Two-sided bounds on the π ionization energies of 1,3,4-thiadiazole

1,3,4-Thiadiazole, C₂H₂N₂S, is the planar ring S–CH–N–N–CH, numbered 1 to 5 in that order. The ring atoms lie on a circle in the yz plane, with z pointing from its centre to S1 and numbers increasing from +z towards +y, and outside bonds are radial. Its bonds, and their symmetric copies, are S1–C2 = 1.73, C2–N3 = 1.31, N3–N4 = 1.34 and C–H = 1.09 Å. Ĥ is the Coulomb Hamiltonian of 6 π electrons (38 more are frozen) in 5 orbitals: π₁² π₂² π₃² of Hartree–Fock (RHF) in cc-pVDZ, and the 2 virtual π combinations closest to the STO-3G space. Its rounded integrals define a finite-basis problem, not the continuum one. Energies are in eV, with totals counted from E(RHF) = −583.271 Eh. The Fock levels are π₁ −16.29 (25% each on N3 and N4), π₂ −10.99 (68% on S1), π₃ −10.66 (33% each on C2 and C5), π₄ 4.88 (33% each on C2 and C5) and π₅ 7.89 (33% each on N3 and N4). Percentages are uncertified weights of orbitals on atoms and, below, of vectors in excitations i → a of the RHF determinant (only the largest are listed).

ψ is the lowest of 28 ¹A₁ states (in C₂v). Bound the vertical ionization energies I₁ ≤ I₂ ≤ …, counted within each symmetry, to ²A₂ and ²B₁ states of C₂H₂N₂S⁺ in the same orbitals, with trial spaces of up to n + 1 holes and n particles (1h, 2h1p, …) and sharp floors under higher levels. Bounds are rounded outwards. Widths are taken from the printed bounds; other table entries, intermediate steps and diagnostics use unrounded values.

As exceptions, the intervals for I + ε and comparisons between bounds come from the printed numbers. In the tables, the Ritz value θ₁ is an upper bound, and so is rounded up.

A converged Temple bound fixes ψ's energy at −1.4962. Counted from there, Ritz values θ_j are upper bounds on I_j. Let W be the Gram matrix of their residuals, with W₁₁ = σ₁². Let β_m be level m + 1, rounded down after an untimed diagonalization and proved by a Cholesky factorization, so that I_(m+1) ≥ β_m. If θ_m < β_m, the eigenvalues of the m×m matrix θ_j δ_jk − W_jk/√((β_m − θ_j)(β_m − θ_k)) are lower bounds on I₁ to I_m (Lehmann; Temple for m = 1).

²A₂ has 36 states, beginning with 87% π₃ hole, 65% π₂ π₃ → π₄, 34% π₃² → π₅ and 28% π₂² → π₅, and β₁ = 17.61, β₂ = 18.72 and β₃ = 22.05. The bare π₃ hole has θ = 10.664 + 1.496, and 33% of its variance is from 2h1p terms; its largest part is 17% π₁ π₃² → π₄ π₅. At 3h2p, θ₁ = 10.717, θ₂ = 17.999, W₁₁ = 2.537, W₂₂ = 9.109 and |W₁₂| = 4.219. Temple gives I₁ ≥ 10.717 − 2.537/(17.61 − 10.717) ≈ 10.34. For m = 2 the diagonal is 10.717 − 2.537/8.003 = 10.40 and 17.999 − 9.109/0.721 = 5.37, and the coupling 4.219/√(8.003×0.721) = 1.76, so I₁ ≥ 4.81 and I₂ ≥ 10.95.
space | size | ms | θ₁ | σ₁ | I₁ ≥ (m = 1) | I₁ ≥ (m = 2) | I₁ ≥ (m = 3) | I₂ without β₁
1h | 1 | 0.4 | 12.17 | 4.97 | 7.63 | – | – | –
2h1p | 10 | 0.5 | 11.45 | 4.28 | 8.47 | – | 8.01 | [9.24, 18.90]
3h2p | 26 | 0.6 | 10.72 | 1.59 | 10.34 | 4.81 | 10.33 | [15.00, 18.00]
4h3p | 35 | 0.8 | 10.638 | 0.576 | 10.589 | 10.592 | 10.607 | [17.48, 17.64]
At 4h3p, m = 3 is 1.6 times as tight as Temple. At 3h2p, m = 2 is 16 times looser than Temple.

²B₁ has 39 states, beginning with 88% π₂ hole, 62% π₁ hole, 60% π₃² → π₄ and 24% π₂² → π₄, and β₁ = 14.55, β₂ = 17.85 and β₃ = 19.78. The bare π₂ hole has θ = 10.986 + 1.496, and 27% of its variance is from 2h1p terms; its largest part is 23% π₁ π₂ π₃ → π₄ π₅. At 2h1p, Temple gives I₁ ≥ 11.798 − 5.278²/(14.55 − 11.798) ≈ 1.67.
space | size | ms | θ₁ | σ₁ | I₁ ≥ (m = 1) | I₁ ≥ (m = 2) | I₁ ≥ (m = 3) | I₂ without β₁
1h | 2 | 0.5 | 12.49 | 6.04 | −5.15 | −489 | – | [5.69, 17.79]
2h1p | 11 | 0.6 | 11.80 | 5.28 | 1.67 | 3.58 | −4.08 | [7.89, 15.89]
3h2p | 28 | 0.7 | 10.57 | 1.85 | 9.70 | 10.08 | 10.06 | [13.43, 14.71]
4h3p | 37 | 0.8 | 10.50 | 1.23 | 10.12 | 10.28 | 10.33 | [14.37, 14.59]
At 4h3p, m = 3 is 2.2 times as tight as Temple.

The best bounds, including those from β, compare with Koopmans' theorem (ε is the Fock level, as rounded) as follows, for the distinct tabulated levels enclosed to within 2 eV:
state | largest part | I | width/I | Koopmans' −ε | I + ε
1 ²B₁ | 88% π₂ hole | [10.33, 10.50] | 1.6% | 10.99 | [−0.66, −0.49]
1 ²A₂ | 87% π₃ hole | [10.607, 10.638] | 0.29% | 10.66 | [−0.053, −0.022]
2 ²B₁ | 62% π₁ hole | [14.55, 14.59] | 0.27% | 16.29 | [−1.74, −1.70]
2 ²A₂ | 65% π₂ π₃ → π₄ | [17.61, 17.64] | 0.17% | – | –

So 1 ²B₁ lies at least 0.107 eV below 1 ²A₂, against Koopmans' order.